Bottom of the lowest band, from local energies, in a face-centred cubic lattice with space group Fm3̄m

A particle in the infinite continuum has H = −∇² + V, where

V = 10 C₁ + 5 C₂
C₁ = cos x cos y cos z
C₂ = cos 2x cos 2y cos 2z

Lengths are in units of a/2π and energies of (2πħ/a)²/2m, for a cube of side a. Reciprocal vectors G = (h, j, l) have integer entries that are all even or all odd, and |G|² = h² + j² + l². Bound the least energy E₀, which is measured from V's mean. “+ cyclic” adds the two images, under x → y → z → x, of all the terms before it in its sum.

Bounds are rounded outwards (lower ones down, upper ones up). Percentages come from the printed numbers.

Term by term V ≥ −(10×1 + 5×1) = −15, and subdividing the cell proves V ≥ v = −7.51. To improve on E₀ ≥ −7.51, write H = (∇ + ∇S)†·(∇ + ∇S) + ε, with S real and periodic. Here ε = V + ∇²S − |∇S|² is the local energy of exp(−S). The first term is nonnegative and annihilates exp(−S), so min ε ≤ E₀ ≤ max ε (Barta).

Build S from C₁ and C₂. Each symmetrized wave C below has −∇²C = tC, so its coefficient in ∇Cᵢ·∇Cⱼ is that in CᵢCⱼ times (tᵢ + tⱼ − t)/2.

wave | t | size at most
C₁ | 3 | 1
C₂ | 12 | 1
C₃ = cos 2x + cos 2y + cos 2z | 4 | 3
C₄ = cos(2x + 2y) + cos(2x − 2y) + cyclic | 8 | 6
C₅ = cos 3x cos y cos z + cyclic | 11 | 3
C₆ = cos 4x + cos 4y + cos 4z | 16 | 3
C₇ = cos 3x cos 3y cos z + cyclic | 19 | 3
C₈ = cos 3x cos 3y cos 3z | 27 | 1
C₉ = cos(4x + 4y) + cos(4x − 4y) + cyclic | 32 | 6
C₁₀ = cos 4x cos 4y cos 4z | 48 | 1

C₁² = 1/8 + (1/8) C₃ + (1/16) C₄ + (1/8) C₂, so |∇C₁|² = 3/8 + (1/8) C₃ − (1/16) C₄ − (3/8) C₂
C₁C₂ = (1/8) C₁ + (1/8) C₅ + (1/8) C₇ + (1/8) C₈, so ∇C₁·∇C₂ = (3/4) C₁ + (1/4) C₅ − (1/4) C₇ − (3/4) C₈
C₂² = 1/8 + (1/8) C₆ + (1/16) C₉ + (1/8) C₁₀, so |∇C₂|² = 3/2 + (1/2) C₆ − (1/4) C₉ − (3/2) C₁₀

For S = s₁C₁ + s₂C₂, ε has mean −0.375 s₁² − 1.5 s₂², and its terms include C₁ times 10 − 3 s₁ − 1.5 s₁s₂ and C₂ times 5 − 12 s₂ + 0.375 s₁².

The coefficients 10/3 and 5/12 would make ∇²S cancel V. Tuned for a term-by-term estimate, S = 0.64 C₁ + 0.43 C₂ gives
ε = −0.43095 + 7.6672 C₁ − 0.0064 C₂ − 0.0512 C₃ + 0.0256 C₄ − 0.1376 C₅ − 0.09245 C₆ + 0.1376 C₇ + 0.4128 C₈ + 0.046225 C₉ + 0.27735 C₁₀.
The waves add up to at most 10.052 in size, so E₀ ≥ −10.49, which is no better than v.

Tuned for the true minimum, S = 1.7 C₁ + 0.33 C₂ gives
ε = −1.2471 + 4.0585 C₁ + 2.12375 C₂ − 0.36125 C₃ + 0.180625 C₄ − 0.2805 C₅ − 0.05445 C₆ + 0.2805 C₇ + 0.8415 C₈ + 0.027225 C₉ + 0.16335 C₁₀.
At (0, 0, π/2), ε ≈ −3.93, and subdivision proves −3.95 ≤ ε ≤ 6.0 everywhere.

Since min ε is concave in S, it can be maximized numerically, and then proved by subdivision. The listed waves join S in order of their terms' sizes in the last ε above. The shortfall is measured from the upper end of −3.287 ≤ E₀ ≤ −3.286, which Ritz's method and a Schur complement give in 847 fully symmetric functions (the ground state is positive, so it has that symmetry).

waves in S | rounded coefficients of C₁, C₂ | E₀ ≥ | relative shortfall | time
C₁ and C₂ | 1.7, 0.34 | −3.903 | 19% | 1.7 s
+ C₃, C₄ | 1.8, 0.31 | −3.769 | 15% | 0.7 s
+ C₅, C₇, C₈ | 2.1, 0.37 | −3.555 | 8.2% | 0.4 s
+ C₆, C₉, C₁₀ | 2.2, 0.43 | −3.441 | 4.7% | 0.6 s

Add one wave to C₁ and C₂ and optimize again, for six of the eight others. C₈ with a rounded coefficient of 0.023 gives E₀ ≥ −3.683 (removing 36% of the shortfall). C₃, C₄, C₅, C₆ and C₇ each remove little or nothing.

Second-order perturbation theory gives −10²×(1/8)/3 − 5²×(1/8)/12 ≈ −4.427, which is provably too low, by about 35% of |E₀|.